Ground-state bootstrap of three coupled Kerr oscillators with two-photon driving

Bosonic modes a, b and c have, with no cut-off on the number of quanta,
  H = a†²a² + 2a†a + 2(a†² + a²) + b†²b² + 2b†b + 2(b†² + b²) + c†²c² + 2c†c + 2(c†² + c²) − (a†b† + ab) − (b†c† + bc) − (a†c† + ac).
Bound its lowest eigenvalue E₀ on both sides.

Bounds, including derived ones, are rounded outwards (lower ones down, upper ones up). Widths and growth factors come from the printed numbers.

Means are taken in a ground state, averaged over (a, b, c) → (−a, −b, −c), (b, c) → (c, b), (a, b) → (b, a) and complex conjugation, so they are real. The equations of motion are
  [a, H] = 2a†a² + 4a† + 2a − b† − c†
  [b, H] = 2b†b² − a† + 4b† + 2b − c†
  [c, H] = 2c†c² − a† − b† + 4c† + 2c
Stationarity, ⟨[O, H]⟩ = 0, gives
  O = a²: 4⟨a†a³⟩ + 6⟨a²⟩ + 8⟨a†a⟩ − 2⟨b†a⟩ − 2⟨c†a⟩ + 4 = 0
  O = ab: 2⟨a†a²b⟩ + 2⟨b†ab²⟩ − ⟨a†a⟩ + 4⟨ab⟩ + 8⟨b†a⟩ − ⟨c†a⟩ − ⟨b†b⟩ − ⟨c†b⟩ − 1 = 0
  O = b²: 4⟨b†b³⟩ − 2⟨b†a⟩ + 6⟨b²⟩ + 8⟨b†b⟩ − 2⟨c†b⟩ + 4 = 0
  O = c²: 4⟨c†c³⟩ − 2⟨c†a⟩ − 2⟨c†b⟩ + 6⟨c²⟩ + 8⟨c†c⟩ + 4 = 0
  O = bc: 2⟨b†b²c⟩ + 2⟨c†bc²⟩ − ⟨b†a⟩ − ⟨c†a⟩ − ⟨b†b⟩ + 4⟨bc⟩ + 8⟨c†b⟩ − ⟨c†c⟩ − 1 = 0
No operator lowers the ground energy, so ⟨O†[H, O]⟩ ≥ 0:
  O = a: −2⟨a†²a²⟩ − 4⟨a²⟩ − 2⟨a†a⟩ + ⟨ab⟩ + ⟨ac⟩ ≥ 0
  O = a†: 2⟨a†²a²⟩ + 4⟨a²⟩ + 6⟨a†a⟩ − ⟨ab⟩ − ⟨ac⟩ + 2 ≥ 0
  O = a†a: −8⟨a²⟩ + ⟨ab⟩ + ⟨ac⟩ ≥ 0
  O = a†b: 2⟨a†²b†a²b⟩ − 2⟨a†b†²ab²⟩ + ⟨a†a²b⟩ + 4⟨b†a²b⟩ − 4⟨a†ab²⟩ + 4⟨a†b†ab⟩ + ⟨a†abc⟩ − ⟨b†ab²⟩ − ⟨b†abc⟩ − 2⟨b†²b²⟩ + 2⟨ab⟩ − 4⟨b²⟩ + ⟨bc⟩ ≥ 0

By themselves, squares O†O with O above degree 2 add nothing, since their leading terms can't cancel. They count in the rows that impose both ⟨O†O⟩ ≥ 0 and ⟨O†[H, O]⟩ ≥ 0. The table has the least and greatest ⟨H⟩ that the constraints allow, for all O up to a degree, from exactly checked semidefinite duals. The width between them is relative to 1.31, the best upper bound's gain over the best coherent state, whose energy is about −5.771.

constraints | free moments | lower | upper | width | seconds
squares only | 20 | −8.19 | none | — | 0.07
both, degree 2 | 33 | −8.19 | −4.75 | 2.6 | 0.2
both, degree 3 | 105 | −7.099 | −6.64 | 0.35 | 3
both, degree 4 | 254 | −7.07969 | −6.94 | 0.11 | 110

A trial state with 18 oscillator states a mode gives E₀ ≤ −7.07940. With constraints left out at degree 3, each bound's distance from the opposite end of the best interval, [−7.07969, −7.07940], grows by the factor in brackets:

restriction | lower | upper
O above degree 2 only annihilates | −8.01 (×47) | −5.48 (×3.6)
O above degree 2 has at most one creation operator | −7.178 (×5.0) | −5.92 (×2.6)
no O above degree 2 mixes modes | −7.40 (×16) | −6.20 (×2.0)
⟨O†[H, O]⟩ ≥ 0 only to degree 2, stationarity kept | −7.099 (×1.0) | −6.09 (×2.3)
⟨O†O⟩ only to degree 2 | −7.45 (×19) | −6.32 (×1.7)

With ⟨H⟩ at most the trial state's energy, the constraints bound other means, beside uncertified values.

mean of | certified at degree 3 | an optimum with squares only
a†a | [1.023, 1.063] | 1.11
a†²a² | [1.728, 1.782] | 2.11
a†² + a² | [−2.545, −2.491] | −2.87
a†b + b†a | [−1.006, −0.969] | −1.09
a†b† + ab | [1.150, 1.179] | 1.32
a†b†ab | [1.045, 1.140] | 1.71

The best coherent state, rounded to a = −1.1i, b = −1.1i and c = 1.3i, gives E₀ ≤ −5.735. The ratio ⟨a†²a²⟩/⟨a†a⟩² is in [1.52, 1.71], so the quanta are bunched. The variance of a + a† is in [0.50, 0.64], below the vacuum's 1.